Zero-energy scattering off a soft barrier

(a) In three dimensions H = −∇² + V (ħ²/2m = 1), with V = 2 + 2r for r < 1 and V = 0 beyond. The regular zero-energy solution with ℓ = 1 has the radial part r(1 − a/r³) outside. Enclose a.
(b) As in (a), with V = 2 + 4r in place of 2 + 2r.
(c) As in (a), with V = 2 + 6r in place of 2 + 2r.

Bounds are rounded outwards (lower ones down, upper ones up). Gaps and percentages come from the rounded numbers as printed.

(a) Write that part as rf. Then f + Kf = 1, where K takes each rⁿ in Vf to ((n + 5)/3 − rⁿ⁺²)/((n + 2)(n + 5)). K is positive for the product (f, g) = (1/3)∫Vfg r⁴dr, and a = (1, (1 + K)⁻¹1). The Born terms are mₖ = (1, Kᵏ1).

m₀ = (1, 1) = 2/15 + 1/9 = 11/45. As K ≥ 0, a ≤ 11/45 < 0.24445.

K1 = 5/9 − r²/5 − r³/9, so m₁ = (1, K1) = 2/27 + 5/81 − 2/105 − 7/270 − 2/243 = 281/3402. Schwinger's a ≥ 2(1, g) − (g, (1 + K)g) with constant g gives a ≥ m₀²/(m₀ + m₁) = (11/45)²/(5563/17010) = 5082/27815 > 0.18270.

m₂ = (K1, K1) = 10/243 + 25/729 − 4/189 − 7/243 − 338/54675 + 19/3375 + 46/13365 + 1/1458 = 1223021/42099750. The same step on m₀ − a = (1, K(1 + K)⁻¹1) gives a ≤ m₀ − m₁²/(m₁ + m₂) = 11/45 − (281/3402)²/(2350198/21049875) < 0.18334.

So 0.18270 ≤ a ≤ 0.18334, a gap of 0.35% of a itself. Numerically (uncertified) a ≈ 0.183299. On the same scale the lower bound misses it by 0.33%, and the upper bounds 0.24445 and 0.18334 by 33% and 0.022%. The partial sums of the Born series Σ(−1)ᵏmₖ are 0.244, 0.162 and 0.191.

(b) m₀ = (1, 1) = 2/15 + 2/9 = 16/45. As K ≥ 0, a ≤ 16/45 < 0.35556.

K1 = 7/9 − r²/5 − 2r³/9, so m₁ = (1, K1) = 14/135 + 14/81 − 2/105 − 7/135 − 8/243 = 1469/8505. Schwinger's a ≥ 2(1, g) − (g, (1 + K)g) with constant g gives a ≥ m₀²/(m₀ + m₁) = (16/45)²/(4493/8505) = 5376/22465 > 0.23930.

m₂ = (K1, K1) = 98/1215 + 98/729 − 4/135 − 98/1215 − 2638/54675 + 38/3375 + 184/13365 + 4/729 = 261818/3007125. The same step on m₀ − a = (1, K(1 + K)⁻¹1) gives a ≤ m₀ − m₁²/(m₁ + m₂) = 16/45 − (1469/8505)²/(5468501/21049875) < 0.24073.

So 0.23930 ≤ a ≤ 0.24073, a gap of 0.59% of a itself. Numerically (uncertified) a ≈ 0.240603. On the same scale the lower bound misses it by 0.54%, and the upper bounds 0.35556 and 0.24073 by 48% and 0.053%. The partial sums of the Born series Σ(−1)ᵏmₖ are 0.356, 0.183 and 0.270.

(c) m₀ = (1, 1) = 2/15 + 1/3 = 7/15. As K ≥ 0, a ≤ 7/15 < 0.46667.

K1 = 1 − r²/5 − r³/3, so m₁ = (1, K1) = 2/15 + 1/3 − 2/105 − 7/90 − 2/27 = 559/1890. Schwinger's a ≥ 2(1, g) − (g, (1 + K)g) with constant g gives a ≥ m₀²/(m₀ + m₁) = (7/15)²/(1441/1890) = 2058/7205 > 0.28563.

m₂ = (K1, K1) = 2/15 + 1/3 − 4/105 − 7/45 − 98/675 + 19/1125 + 46/1485 + 1/54 = 100943/519750. The same step on m₀ − a = (1, K(1 + K)⁻¹1) gives a ≤ m₀ − m₁²/(m₁ + m₂) = 7/15 − (559/1890)²/(127334/259875) < 0.28814.

So 0.28563 ≤ a ≤ 0.28814, a gap of 0.87% of a itself. Numerically (uncertified) a ≈ 0.287878. On the same scale the lower bound misses it by 0.78%, and the upper bounds 0.46667 and 0.28814 by 62% and 0.091%. The partial sums of the Born series Σ(−1)ᵏmₖ are 0.467, 0.171 and 0.365.